Local energies for two electrons on two fused pentagons

The bonds ⟨ij⟩ are 1–2, 1–5, 1–8, 2–3, 3–4, 4–5, 5–6, 6–7, 7–8. An up and a down electron hop with amplitude −t, and have energy U on the same site and V on bonded sites. Enclose the lowest eigenvalue E₀ for
  (a) t = 3; U = 6; V = −1
  (b) t = 1; U = 4; V = 1

Bounds are rounded outwards (lower ones down, upper ones up). Percentages come from the rounded numbers as printed.

(a) Let ψ depend on the particles' sites, in the order named. No off-diagonal element is positive, so by Perron–Frobenius some ground state is nonnegative and has every symmetry. Up to the site permutations (1 5)(2 4)(6 8) and (2 8)(3 7)(4 6), and exchanging the electrons, the amplitudes (with their weights) are ψ₁ on [1,1] (2), ψ₂ on [1,2] (8), ψ₃ on [1,3] (8), ψ₄ on [1,4] (8), ψ₅ on [1,5] (2), ψ₆ on [2,2] (4), ψ₇ on [2,3] (8), ψ₈ on [2,4] (4), ψ₉ on [2,6] (4), ψ₁₀ on [2,7] (8), ψ₁₁ on [2,8] (4), ψ₁₂ on [3,3] (2), ψ₁₃ on [3,7] (2). The weight w counts the configurations that share an amplitude. H is symmetric for the squared norm Σ wψ², and ⟨H⟩ = Σ wψ(Hψ)/Σ wψ². On the amplitudes, H acts as
  (Hψ)₁ = 6ψ₁ − 12ψ₂ − 6ψ₅
  (Hψ)₂ = −3ψ₁ − ψ₂ − 3ψ₃ − 3ψ₄ − 3ψ₆ − 3ψ₁₁
  (Hψ)₃ = −3ψ₂ − 3ψ₃ − 3ψ₄ − 3ψ₇ − 3ψ₁₀
  (Hψ)₄ = −3ψ₂ − 3ψ₃ − 3ψ₅ − 3ψ₈ − 3ψ₉
  (Hψ)₅ = −6ψ₁ − 12ψ₄ − ψ₅
  (Hψ)₆ = −6ψ₂ + 6ψ₆ − 6ψ₇
  (Hψ)₇ = −3ψ₃ − 3ψ₆ − ψ₇ − 3ψ₈ − 3ψ₁₂
  (Hψ)₈ = −6ψ₄ − 6ψ₇
  (Hψ)₉ = −6ψ₄ − 6ψ₁₀
  (Hψ)₁₀ = −3ψ₃ − 3ψ₉ − 3ψ₁₁ − 3ψ₁₃
  (Hψ)₁₁ = −6ψ₂ − 6ψ₁₀
  (Hψ)₁₂ = −12ψ₇ + 6ψ₁₂
  (Hψ)₁₃ = −12ψ₁₀
The row sums are −12, −16, −15, −15, −19, −6, −13, −12, −12, −12, −12, −6, −12, so E₀ ≥ −19 (Gershgorin).

For any positive ψ, the lowest level is a weighted average of the entry-by-entry ratios Hψ/ψ, as the overlap of ψ with that nonnegative ground state shows. So the least ratio is a lower bound (Barta), while ⟨H⟩ is an upper bound. ψ = (3, 3, 3, 3, 4, 2, 2, 2, 2, 2, 2, 2, 2) gives Hψ = (−42, −42, −39, −42, −58, −18, −29, −30, −30, −27, −30, −12, −24), with ratios −14, −14, −13, −14, −14.5, −9, −14.5, −15, −15, −13.5, −15, −6, −12. The least gives E₀ ≥ −15, and ⟨H⟩ = (−252 − 1008 − 936 − 1008 − 464 − 144 − 464 − 240 − 240 − 432 − 240 − 48 − 96)/(18 + 72 + 72 + 72 + 32 + 16 + 32 + 16 + 16 + 32 + 16 + 8 + 8) = −2786/205 ≤ −13.5902.

ψ = (12, 11, 10, 12, 17, 6, 7, 9, 9, 7, 8, 5, 6) gives Hψ = (−162, −155, −141, −168, −233, −72, −97, −114, −114, −99, −108, −54, −84), with ratios of about −13.5, −14.09, −14.1, −14, −13.71, −12, −13.86, −12.67, −12.67, −14.14, −13.5, −10.8, −14. The least gives E₀ ≥ −99/7 ≥ −14.1429, and ⟨H⟩ = (−3888 − 13640 − 11280 − 16128 − 7922 − 1728 − 5432 − 4104 − 4104 − 5544 − 3456 − 540 − 1008)/(288 + 968 + 800 + 1152 + 578 + 144 + 392 + 324 + 324 + 392 + 256 + 50 + 72) ≤ −13.7236.

Hence −14.1429 ≤ E₀ ≤ −13.7236, a gap of 3.3% of the trial energy's depth below the best unsymmetrized configuration (at −1). Numerically (uncertified) E₀ ≈ −13.7470, so the lower bound has 94% of the slack.

(b) Now
  (Hψ)₁ = 4ψ₁ − 4ψ₂ − 2ψ₅
  (Hψ)₂ = −ψ₁ + ψ₂ − ψ₃ − ψ₄ − ψ₆ − ψ₁₁
  (Hψ)₃ = −ψ₂ − ψ₃ − ψ₄ − ψ₇ − ψ₁₀
  (Hψ)₄ = −ψ₂ − ψ₃ − ψ₅ − ψ₈ − ψ₉
  (Hψ)₅ = −2ψ₁ − 4ψ₄ + ψ₅
  (Hψ)₆ = −2ψ₂ + 4ψ₆ − 2ψ₇
  (Hψ)₇ = −ψ₃ − ψ₆ + ψ₇ − ψ₈ − ψ₁₂
  (Hψ)₈ = −2ψ₄ − 2ψ₇
  (Hψ)₉ = −2ψ₄ − 2ψ₁₀
  (Hψ)₁₀ = −ψ₃ − ψ₉ − ψ₁₁ − ψ₁₃
  (Hψ)₁₁ = −2ψ₂ − 2ψ₁₀
  (Hψ)₁₂ = −4ψ₇ + 4ψ₁₂
  (Hψ)₁₃ = −4ψ₁₀
The row sums are −2, −4, −5, −5, −5, 0, −3, −4, −4, −4, −4, 0, −4, so E₀ ≥ −5.

ψ = (4, 4, 5, 6, 6, 2, 3, 4, 5, 4, 4, 2, 4) gives Hψ = (−12, −17, −22, −24, −26, −6, −10, −18, −20, −18, −16, −4, −16), with ratios of about −3, −4.25, −4.4, −4, −4.33, −3, −3.33, −4.5, −4, −4.5, −4, −2, −4. The least gives E₀ ≥ −9/2 = −4.5, and ⟨H⟩ = (−96 − 544 − 880 − 1152 − 312 − 48 − 240 − 288 − 400 − 576 − 256 − 16 − 128)/(32 + 128 + 200 + 288 + 72 + 16 + 72 + 64 + 100 + 128 + 64 + 8 + 32) = −1234/301 ≤ −4.0996.

ψ = (8, 9, 12, 13, 13, 4, 6, 9, 11, 10, 9, 3, 10) gives Hψ = (−30, −37, −50, −54, −55, −14, −22, −38, −46, −42, −38, −12, −40), with ratios of about −3.75, −4.11, −4.17, −4.15, −4.23, −3.5, −3.67, −4.22, −4.18, −4.2, −4.22, −4, −4. The least gives E₀ ≥ −55/13 ≥ −4.2308, and ⟨H⟩ = (−480 − 2664 − 4800 − 5616 − 1430 − 224 − 1056 − 1368 − 2024 − 3360 − 1368 − 72 − 800)/(128 + 648 + 1152 + 1352 + 338 + 64 + 288 + 324 + 484 + 800 + 324 + 18 + 200) = −743/180 ≤ −4.1277.

Hence −4.2308 ≤ E₀ ≤ −4.1277, a gap of 2.5% of the trial energy's depth below the best unsymmetrized configuration (at 0). Numerically E₀ ≈ −4.1325, so the lower bound has 95% of the slack.